Bounds on the lowest ²A₁ and ⁴B₂ levels of BH₃⁵⁺ (T shape, R = 1.25 bohr)

Three electrons move in the continuum around fixed nuclei: H(2), H(3) and B are each a distance R from H(1), with H(2) and H(3) opposite and B at right angles to them, where R = 1.25. In atomic units Ĥ = h₁ + h₂ + h₃ + 1/r₁₂ + 1/r₁₃ + 1/r₂₃, with h = −∇²/2 − 1/r_H(1) − 1/r_H(2) − 1/r_H(3) − 5/r_B. Energies omit the nuclear repulsion, 2·1/1.25 + 5/1.25 + 2·5/1.7678 + 1/2.5 ≈ 11.657. The point group is C2v, with H(1) at (0, 0, −0.78), H(2) at (0, 1.25, −0.78), H(3) at (0, −1.25, −0.78) and B at (0, 0, 0.47). In each of the sectors ²A₁ (totally symmetric) and ⁴B₂ (transforming like y), the levels are E₀ ≤ E₁ ≤ …, with each multiplet counted once. Enclose E₀.

Bounds are rounded outwards (lower ones and ρ down, upper ones up). Percentage gaps come from the printed numbers.

The simplest bound unites the centres. With the hydrogen-like g_A = −∇²/2 − 8/r_A, h = (1/8)g_H(1) + (1/8)g_H(2) + (1/8)g_H(3) + (5/8)g_B, so dropping the repulsion and filling each g's shells gives at least −72 for doublets (1s² 2s) and −48 for quartets (1s 2s 2p). The states of h below −1.42 are counted by the eigenvalues above 1 of its Birman–Schwinger kernel. Expanding that in 2024 Sturmians, with a bound on the rest, shows that eigenvalue number 31 is at most 0.98, so there are only 30: 13×a₁ + 7×b₂ + 7×b₁ + 3×a₂. Gaussian orbitals |i⟩ approximate those, and 4×a₁ + 2×b₂ + 2×b₁ more allow for correlation. Bounds on their residuals prove h ≥ Σ eᵢ|i⟩⟨i| − 1.42(1 − P), where P projects on all 38. These are the main ones used below, with their radius about the centre of charge, their mean inverse distance from each kind of centre (which shows where they sit) and their e:

orbital | √⟨r²⟩ | ⟨1/r_H(1)⟩ | ⟨1/r_H(2)⟩ | ⟨1/r_B⟩ | e
1a₁ | 0.577 | 0.81 | 0.57 | 5.00 | −14.444
2a₁ | 0.947 | 1.50 | 0.78 | 1.17 | −5.903
1b₂ | 1.12 | 0.78 | 0.69 | 1.20 | −5.109
1b₁ | 1.08 | 0.76 | 0.56 | 1.29 | −4.923
3a₁ | 1.4 | 0.56 | 0.47 | 1.30 | −4.577
2b₂ | 1.6 | 0.76 | 0.91 | 0.79 | −3.649
4a₁ | 1.5 | 1.03 | 0.73 | 0.92 | −3.614
5a₁ | 1.7 | 0.85 | 0.79 | 0.68 | −3.275
1a₂ | 1.8 | 0.59 | 0.55 | 0.66 | −2.904

Without repulsion a configuration has its bare energy, the sum of its e. Bazley's projection restores part of the repulsion: by Cauchy–Schwarz, 1/r₁₂ is at least the operator that is (Q r₁₂ Q)⁻¹ on a set Q of orbital pairs and 0 elsewhere. One use of it is to split Ĥ into pairs, as half the sum of hᵢ + hⱼ + 2/rᵢⱼ. Each term is then above −18.551 (³A₁) as a triplet and −23.691 (¹A₁) as a singlet. That gives (3/4)(−18.551 − 23.691) ≥ −31.682 for doublets, which have on average 3/2 pairs of each kind, and (3/2)(−18.551) ≥ −27.827 for quartets, whose three pairs are all triplets. With the three projected repulsions kept together, a state with an electron outside P is only known to lie above the other two electrons' bound plus that electron's −1.42. That is a ceiling on the bounds, at −26.204 − 1.42 = −27.624 for doublets and −19.408 − 1.42 = −20.828 for quartets. With all pairs in Q, the sectors with the lowest bounds are:

sector | lowest configuration | bare | configurations | E₀ ≥
²A₁ | (1a₁)² 2a₁ | −14.444 − 14.444 − 5.903 = −34.791 | 5025 | −30.277
²B₂ | (1a₁)² 1b₂ | −14.444 − 14.444 − 5.109 = −33.997 | 4569 | −29.452
²B₁ | (1a₁)² 1b₁ | −14.444 − 14.444 − 4.923 = −33.811 | 4569 | −29.087
²A₂ | (1a₁)² 1a₂ | −14.444 − 14.444 − 2.904 = −31.792 | 4115 | −27.966
⁴B₂ | 1a₁ 2a₁ 1b₂ | −14.444 − 5.903 − 5.109 = −25.456 | 2118 | −22.865
⁴B₁ | 1a₁ 2a₁ 1b₁ | −14.444 − 5.903 − 4.923 = −25.270 | 2118 | −22.584
⁴A₁ | 1a₁ 2a₁ 3a₁ | −14.444 − 5.903 − 4.577 = −24.924 | 2198 | −22.429
⁴A₂ | 1a₁ 1b₂ 1b₁ | −14.444 − 5.109 − 4.923 = −24.476 | 2002 | −21.738

The next bare energies in ²A₁ are (1a₁)² 3a₁ at −33.465, (1a₁)² 4a₁ at −32.502 and (1a₁)² 5a₁ at −32.163. The next bare energies in ⁴B₂ are 1a₁ 1b₂ 3a₁ at −24.130, 1a₁ 2a₁ 2b₂ at −23.996 and 1a₁ 1b₂ 4a₁ at −23.167. With Q limited to pairs of the lowest orbitals (74 s in all), the ceiling and the first two levels' bounds are:

orbitals | ²A₁ ceiling | E₀ ≥ | E₁ ≥ | ⁴B₂ ceiling | E₀ ≥ | E₁ ≥
2 | −27.996 | −31.154 | −30.760 | −20.974 | −24.609 | −24.132
3 | −27.994 | −31.152 | −30.757 | −20.919 | −23.230 | −23.149
4 | −27.992 | −31.150 | −30.753 | −20.919 | −23.230 | −23.149
6 | −27.953 | −30.712 | −30.148 | −20.913 | −23.028 | −22.241
9 | −27.932 | −30.652 | −29.365 | −20.875 | −22.983 | −22.114
13 | −27.928 | −30.641 | −29.281 | −20.872 | −22.957 | −21.856
30 | −27.904 | −30.605 | −29.223 | −20.862 | −22.935 | −21.812
34 | −27.815 | −30.478 | −29.128 | −20.838 | −22.902 | −21.765
38 | −27.624 | −30.277 | −28.881 | −20.828 | −22.865 | −21.742

For a normalized ψ of K symmetrized correlated Gaussians, λ = ⟨Ĥ⟩ is an upper bound and r = (Ĥ − λ)ψ is the residual. If λ < ρ ≤ E₁, then (Ĥ − E₀)(Ĥ − ρ) ≥ 0, which gives Temple's E₀ ≥ λ − ‖r‖²/(ρ − λ). Even with half its kinetic energy, h is certified to stay above −30. So with T the electrons' kinetic energy and any s > 0, Ĥ + c ≥ (T + s)/2 for c = 90 + s/2. Dividing the product by Ĥ + c discounts the residual's short wavelengths, and gives the weighted bound E₀ ≥ λ − μ(ρ + c)/(ρ − λ) for a certified μ ≥ 2⟨r|(T + s)⁻¹|r⟩. Both norms are rounded up far enough to cover the rounding of λ.

²A₁ has ρ = −28.881, s = 20 and c = 100:

K | λ | ‖r‖² | μ | Temple's bound | weighted bound | seconds
2 | −29.310 | 304 | 1.14 | −738.0 | −218.298 | 0.2
4 | −29.714 | 190 | 0.312 | −257.9 | −56.352 | 0.5
8 | −29.842 | 107 | 0.127 | −141.2 | −39.241 | 1.1
16 | −29.910 | 69.7 | 0.0609 | −97.7 | −34.120 | 2.5
32 | −29.941 | 51.3 | 0.0179 | −78.4 | −31.142 | 7.8
64 | −29.949 | 25.5 | 0.00446 | −53.9 | −30.246 | 32
128 | −29.9509 | 13.1 | 0.000887 | −42.2 | −30.0099 | 120

In the last row ρ − λ = 1.0699, so the weighted bound subtracts 0.000887·71.119/1.0699 ≤ 0.0590.

⁴B₂ has ρ = −21.742, s = 20 and c = 100:

K | λ | ‖r‖² | μ | Temple's bound | weighted bound | seconds
2 | −22.127 | 187 | 0.860 | −507.9 | −196.938 | 0.3
4 | −22.512 | 138 | 0.329 | −201.8 | −55.950 | 0.6
8 | −22.668 | 92.9 | 0.144 | −123.0 | −34.838 | 1.5
16 | −22.766 | 65.6 | 0.0706 | −86.9 | −28.162 | 3.6
32 | −22.801 | 44.0 | 0.0296 | −64.4 | −24.989 | 8.4
64 | −22.814 | 21.9 | 0.00828 | −43.3 | −23.419 | 31
128 | −22.818 | 12.4 | 0.00237 | −34.4 | −22.991 | 110

In the last row ρ − λ = 1.076, so the weighted bound subtracts 0.00237·78.258/1.076 ≤ 0.173.

Here are the lower bounds together. In brackets is each one's gap to the best upper bound, relative to the ionization energy (the ion's ground energy, from a separate trial function, less this level's upper bound: −25.907 + 29.950 = 4.043 for ²A₁) and the mean electron repulsion (2.396 for ⁴B₂).

method | ²A₁ | ⁴B₂
united centres | −72 (1040%) | −48 (1051%)
bare | −34.791 (120%) | −25.456 (110%)
pairs | −31.682 (43%) | −27.827 (209%)
Bazley, 38 orbitals | −30.277 (8.1%) | −22.865 (2.0%)
Temple | −42.2 (303%) | −34.4 (483%)
weighted | −30.0099 (1.5%) | −22.991 (7.2%)
E₀ ∈ | [−30.0099, −29.9509] | [−22.865, −22.818]

⁴B₂ − ²A₁ is in [7.0859, 7.1919], and the first row whose bound on ⁴B₂ proves that order is "bare". Adding at least 11.656 for the centres puts ²A₁ above −18.354, at least 4.118 above separated ground-state B³⁺ + H + H⁺ + H⁺ (at most −(5 − 5/16)² − 1/2 ≤ −22.472, by a screened 1s² trial function). Adding at least 11.656 for the centres puts ⁴B₂ above −11.209, at least 2.291 above separated ground-state B⁴⁺ + H + H + H⁺ (−25/2 − 1/2 − 1/2 = −13.5). The lowest doublet is ²A₁, as the same methods give ²B₂ ≥ −29.452, ²B₁ ≥ −29.087 and ²A₂ ≥ −27.966. The lowest quartet is ⁴B₂, as the same methods give ⁴B₁ ≥ −22.584, ⁴A₁ ≥ −22.429 and ⁴A₂ ≥ −21.738. The last trial functions have these means, which are not bounds (Σ runs over the electrons or their pairs, and equivalent centres are averaged):

state | kinetic energy | r₁₂ | Σ1/rᵢⱼ | Σ1/r_H(1) | Σ1/r_H(2) | Σ1/r_B
²A₁ | 23.948 | 1.11 | 4.468 | 3.101 | 1.964 | 10.268
⁴B₂ | 16.670 | 1.50 | 2.396 | 3.024 | 2.150 | 6.912